A sum of squares for the ionic Hubbard model on a tree of six sites

The operator cᵢσ removes an electron of spin σ, with nᵢσ = c†ᵢσcᵢσ and nᵢ = nᵢ↑ + nᵢ↓. Summing over both spins, over all sites and over the bonds 1–2, 2–3, 2–4, 4–5, 4–6, H = −Σ t(c†ᵢσcⱼσ + h.c.) + Σ U nᵢ↑nᵢ↓ + Σ ε nᵢ. There are N particles. Enclose the lowest eigenvalue E₀ for
  t = 2 on 2–4 and 3 elsewhere; U = 6; ε = 2 on sites 2, 4 and 0 elsewhere; N = 6

Bounds are rounded outwards (lower ones down, upper ones up). Percentages come from the rounded numbers as printed.

The aim is to write the energy as a constant plus squares A†A, whose means cannot be negative. H is unchanged by complex conjugation, ↑ ↔ ↓ and the site permutations (1 5 3 6)(2 4) and (1 3). Average the ground state over the group that these generate, and write ≃ between operators that then have equal means. Then H ≃ 8n₂↑ − 48c†₁↑c₂↑ − 8c†₂↑c₄↑ + 24n₁↑n₁↓ + 12n₂↑n₂↓. Take
  A₁ = 5c₁↑ − 8c₂↑ + 5c₃↑ + 2c₄↑ − 3n₂↓c₂↑
    A₁†A₁ = 25n₁↑ + 64n₂↑ + 25n₃↑ + 4n₄↑ + 57n₂↑n₂↓ − (40c†₁↑c₂↑ − 25c†₁↑c₃↑ − 10c†₁↑c₄↑ + 40c†₂↑c₃↑ + 16c†₂↑c₄↑ − 10c†₃↑c₄↑ + 15n₂↓c†₁↑c₂↑ + 15n₂↓c†₂↑c₃↑ + 6n₂↓c†₂↑c₄↑ + h.c.) ≃ 50n₁↑ + 68n₂↑ − 160c†₁↑c₂↑ + 50c†₁↑c₃↑ + 40c†₁↑c₄↑ − 32c†₂↑c₄↑ + 57n₂↑n₂↓ − 60n₂↑c†₁↓c₂↓ − 12n₂↑c†₂↓c₄↓
  A₂ = 5c†₁↑ + 8c†₂↑ + 5c†₃↑ + 2c†₄↑ − 3n₂↓c†₂↑
    A₂†A₂ = 118 − 25n₁↑ − 64n₂↑ − 39n₂↓ − 25n₃↑ − 4n₄↑ + 39n₂↑n₂↓ − (40c†₁↑c₂↑ + 25c†₁↑c₃↑ + 10c†₁↑c₄↑ + 40c†₂↑c₃↑ + 16c†₂↑c₄↑ + 10c†₃↑c₄↑ − 15n₂↓c†₁↑c₂↑ − 15n₂↓c†₂↑c₃↑ − 6n₂↓c†₂↑c₄↑ + h.c.) ≃ 118 − 50n₁↑ − 107n₂↑ − 160c†₁↑c₂↑ − 50c†₁↑c₃↑ − 40c†₁↑c₄↑ − 32c†₂↑c₄↑ + 39n₂↑n₂↓ + 60n₂↑c†₁↓c₂↓ + 12n₂↑c†₂↓c₄↓
  A₃ = n₄↓ − n₆↑ − n₆↓ − c†₄↓c₆↓ + 2c†₆↓c₄↓ − 4n₆↑n₆↓
    A₃†A₃ = 5n₄↓ + n₆↑ + 2n₆↓ − 2n₄↓n₆↑ − 7n₄↓n₆↓ + 34n₆↑n₆↓ − 8n₄↓n₆↑n₆↓ − (3c†₄↓c₆↓ + 9n₆↑c†₄↓c₆↓ + h.c.) ≃ 3n₁↑ + 5n₂↑ − 6c†₁↑c₂↑ + 34n₁↑n₁↓ − 7n₁↑n₂↑ − 2n₁↑n₂↓ − 18n₁↑c†₁↓c₂↓ − 8n₁↑n₁↓n₂↑
  A₄ = 4c†₁↑c†₁↓ − c†₁↓c†₂↑ (a Q condition, as squares of pairs c†c† are called)
    A₄†A₄ = 17 − 16n₁↑ − 17n₁↓ − n₂↑ + 16n₁↑n₁↓ + n₁↓n₂↑ − (4c†₁↑c₂↑ − 4n₁↓c†₁↑c₂↑ + h.c.) ≃ 17 − 33n₁↑ − n₂↑ − 8c†₁↑c₂↑ + 16n₁↑n₁↓ + n₁↑n₂↓ + 8n₁↑c†₁↓c₂↓
  (Σn − 6) ≃ −6 + 8n₁↑ + 4n₂↑, whose mean is 0
Let W = 3A₁†A₁ + 3A₂†A₂ + 8A₃†A₃ + 18A₄†A₄ + 71(Σn − 6), and compare it with the energy term by term:
operator | coefficient in W | in 24H
c†₁↑c₂↑ | 3·(−160) + 3·(−160) + 8·(−6) + 18·(−8) = −1152 | −1152
c†₂↑c₄↑ | 3·(−32) + 3·(−32) = −192 | −192
n₁↑n₁↓ | 8·34 + 18·16 = 560 | 576
n₂↑n₂↓ | 3·57 + 3·39 = 288 | 288
n₂↑ | 3·68 + 3·(−107) + 8·5 + 18·(−1) + 71·4 = 189 | 192
n₁↑ | 3·50 + 3·(−50) + 8·3 + 18·(−33) + 71·8 = −2 | 0
c†₁↑c₃↑ | 3·50 + 3·(−50) = 0 | 0
c†₁↑c₄↑ | 3·40 + 3·(−40) = 0 | 0
n₂↑c†₁↓c₂↓ | 3·(−60) + 3·60 = 0 | 0
n₂↑c†₂↓c₄↓ | 3·(−12) + 3·12 = 0 | 0
n₁↑n₂↓ | 8·(−2) + 18 = 2 | 0
n₁↑n₂↑ | 8·(−7) = −56 | 0
n₁↑n₁↓n₂↑ | 8·(−8) = −64 | 0
n₁↑c†₁↓c₂↓ | 8·(−18) + 18·8 = 0 | 0
1 | 3·118 + 18·17 + 71·(−6) = 234 | 0
So 24H ≃ W − 234 + 2n₁↑ + 3n₂↑ + 16n₁↑n₁↓ + 56n₁↑n₂↑ − 2n₁↑n₂↓ + 64n₁↑n₁↓n₂↑. As ⟨W⟩ ≥ 0 and products of n's have means in [0, 1] and the other terms in [−½, ½], E₀ ≥ (−234 − 2)/24 = −59/6 ≥ −9.8334.

For an upper bound, take the product (unnormalized; a ket lists its sites' occupations 0, ↑, ↓ or 2, and its own creation operators stand in the order of those sites, ↑ before ↓):
  2|2↑0⟩ + 4|20↑⟩ − 3|↑20⟩ − 4|↑↑↓⟩ + 7|↑↓↑⟩ − 4|↑02⟩ − 3|↓↑↑⟩ + 3|02↑⟩ − 2|0↑2⟩ on sites 1, 2 and 3, with ⟨c†₁↑c₂↑⟩ = 41/132, ⟨c†₁↓c₂↓⟩ = 43/132, ⟨c†₂↑c₃↑⟩ = 15/44, ⟨c†₂↓c₃↓⟩ = 23/66, ⟨n₁↑n₁↓⟩ = ⟨n₃↑n₃↓⟩ = 5/33, ⟨n₂↑n₂↓⟩ = 3/22, ⟨n₂↑⟩ = 17/44, ⟨n₂↓⟩ = 67/132
  3|2↑0⟩ − 3|20↑⟩ − 2|↑20⟩ − 4|↑↑↓⟩ − 4|↑↓↑⟩ + 2|↑02⟩ + 7|↓↑↑⟩ − 4|02↑⟩ + 4|0↑2⟩ on sites 4, 5 and 6, with ⟨c†₄↑c₅↑⟩ = ⟨c†₄↑c₆↑⟩ = 45/139, ⟨c†₄↓c₅↓⟩ = ⟨c†₄↓c₆↓⟩ = 46/139, ⟨n₄↑n₄↓⟩ = 18/139, ⟨n₅↑n₅↓⟩ = ⟨n₆↑n₆↓⟩ = 20/139, ⟨n₄↑⟩ = 58/139, ⟨n₄↓⟩ = 67/139
The blocks are created one after another. Between two of them, hopping has mean 0, and densities are independent. This gives −6·(41/132) − 6·(43/132) − 6·(15/44) − 6·(23/66) − 12·(45/139) − 12·(46/139) = −48349/3058 from the hopping, 12·(5/33) + 6·(3/22) + 6·(18/139) + 12·(20/139) = 7859/1529 from the interaction and 2·(17/44) + 2·(67/132) + 2·(58/139) + 2·(67/139) = 16451/4587 from the site terms. So ⟨H⟩ ≤ −7.0842.

Hence −9.8334 ≤ E₀ ≤ −7.0842, a gap of 17% of the energy that the trial state gains by hopping (15.811). Numerically (uncertified) E₀ ≈ −7.6246, so the lower bound has 80% of the slack.